Electron capture from hydrogen (n = 2) into Al¹²⁺ (n = 16)

An electron in ℝ³ has H = −½Δ − 13/r_A − 1/r_B in atomic units, with A and B fixed R apart. In ξ = (r_A+r_B)/R and η = (r_B−r_A)/R, the level 16uπ of AlH¹³⁺ has axial angular momentum m = 1, no node in ξ and 14 nodes in η, and 17vπ has one more in η (the names are those of the united atom). How close do their energies E come for 48 ≤ R ≤ 60?

Bounds are rounded outwards (lower ones down, upper ones up). Percentages and the tables' bounds on the gap come from the printed numbers.

A's n = 16 parabolic state with n₁ = 0, n₂ = 14 has E ≈ −0.3301 − 1/R − 336/(13R²) − 697.6/R³, and B's n = 2 state with n₂ = 0 has E ≈ −1/8 − 13/R + 78/R³. To order 1/R these uncertified curves meet at 12/(105/512) = 58.5, and with all their terms at 55.0. Their combinations have 14 + 0 = 14 or 15 nodes in η.

With E = −2p²/R², 2r_Ar_B(H−E) is the sum of X = −∂(ξ²−1)∂ + 1/(ξ²−1) + p²(ξ²−1) − 14Rξ on ξ > 1 and Y = −∂(1−η²)∂ + 1/(1−η²) + p²(1−η²) − 12Rη on |η| < 1. Both levels use X's lowest eigenvalue α, with Y's 15th or 16th β. Those never coincide, so 16uπ and 17vπ can't cross. As α + β grows with p and vanishes at a level, the level is above a trial energy exactly when α + β > 0 there. On Laguerre and Legendre series, X and Y are diagonal plus a sum of squares. Dropping the squares beyond a cut gives exact floors under α and β, and zeroing the coefficients beyond it gives ceilings.
At R = 53.95 and p = 23.12, 16uπ has α ≤ −700.3 and β ≤ 700.0, so α + β ≤ −0.3, and 17vπ has α ≥ −700.4 and β ≥ 700.8, so α + β ≥ 0.4. In Y, 534.5(1−η²) − 647.4η crests at η = −0.61 with the value 730.5, 30.6 above 16uπ's β ≈ 699.9, so the electron has to tunnel from B to A.

At 53.95, cuts at N Laguerre and L Legendre terms give:
N | L | 16uπ | 17vπ | apart by at least | time
3 | 33 | [−0.463, −0.367] | [−0.458, −0.353] | overlap | 30 ms
4 | 36 | [−0.3748, −0.3673] | [−0.3675, −0.3638] | overlap | 30 ms
4 | 39 | [−0.36852, −0.36773] | [−0.36714, −0.36648] | 0.00059 | 30 ms
4 | 42 | [−0.36803, −0.36784] | [−0.36681, −0.36660] | 0.00103 | 30 ms
5 | 42 | [−0.36786, −0.36784] | [−0.36663, −0.36660] | 0.00121 | 30 ms
6 | 46 | [−0.36785, −0.36784] | [−0.36662, −0.36661] | 0.00122 | 40 ms

From 48 to 60 the two trade places. The last column has each one's probability (uncertified) of being on B's side of the crest in Y's potential.
R | 16uπ | 17vπ | gap ≤ | on B
48 | [−0.399, −0.398] | [−0.379, −0.378] | 0.021 | 0.96, 0.07
53 | [−0.3719, −0.3718] | [−0.3686, −0.3685] | 0.0034 | 0.92, 0.07
53.7 | [−0.3688, −0.3687] | [−0.3673, −0.3672] | 0.0016 | 0.72, 0.27
53.95 | [−0.367848, −0.367847] | [−0.366612, −0.366611] | 0.00124 | 0.46, 0.53
54.3 | [−0.3670, −0.3669] | [−0.3654, −0.3653] | 0.0017 | 0.14, 0.86
55 | [−0.3659, −0.3658] | [−0.3625, −0.3624] | 0.0035 | 0.02, 0.98
60 | [−0.361, −0.360] | [−0.343, −0.342] | 0.019 | <0.01, >0.99

A table says nothing between its rows, but the product RE falls as R grows, by the virial theorem. So on a stretch [x, y] the gap is at least (y × 17vπ's floor at y − x × 16uπ's ceiling at x)/y. For instance,
on [57.4, 60], (57.4×0.362 − 60×0.343)/60 ≥ 0.00331;
on [56, 57.4], (56×0.3644 − 57.4×0.3524)/57.4 ≥ 0.00311;
on [55.14, 56], (55.14×0.3656 − 56×0.3582)/56 ≥ 0.00178;
on [53.98, 54.09], (53.98×0.36775 − 54.09×0.36617)/54.09 ≥ 0.000832;
on [53.87, 53.98], (53.87×0.36811 − 53.98×0.36653)/53.98 ≥ 0.000829;
on [53.74, 53.87], (53.74×0.36858 − 53.87×0.36684)/53.87 ≥ 0.000850;
on [48.6, 51.3], (48.6×0.3946 − 51.3×0.3716)/51.3 ≥ 0.00223;
on [48, 48.6], (48×0.398 − 48.6×0.378)/48.6 ≥ 0.0150.
16 stretches prove a gap of at least 0.000700, 33 stretches (1.3 s) prove 0.00115, and 55 stretches (2.5 s) prove 0.00121. So the least gap is in [0.00121, 0.00124], which fixes it to 2.5%; its top end is 0.99% of hydrogen's n = 2 binding energy.

The slopes of the two series differ by 12/R² − 51.7/R³ − 2327/R⁴ = 0.00351 at R = 54.0. With that, Landau–Zener theory (no bound) gives even odds of capture in one passage at the radial speed π(0.00124)²/(2 ln 2 × 0.00351) = 0.00099.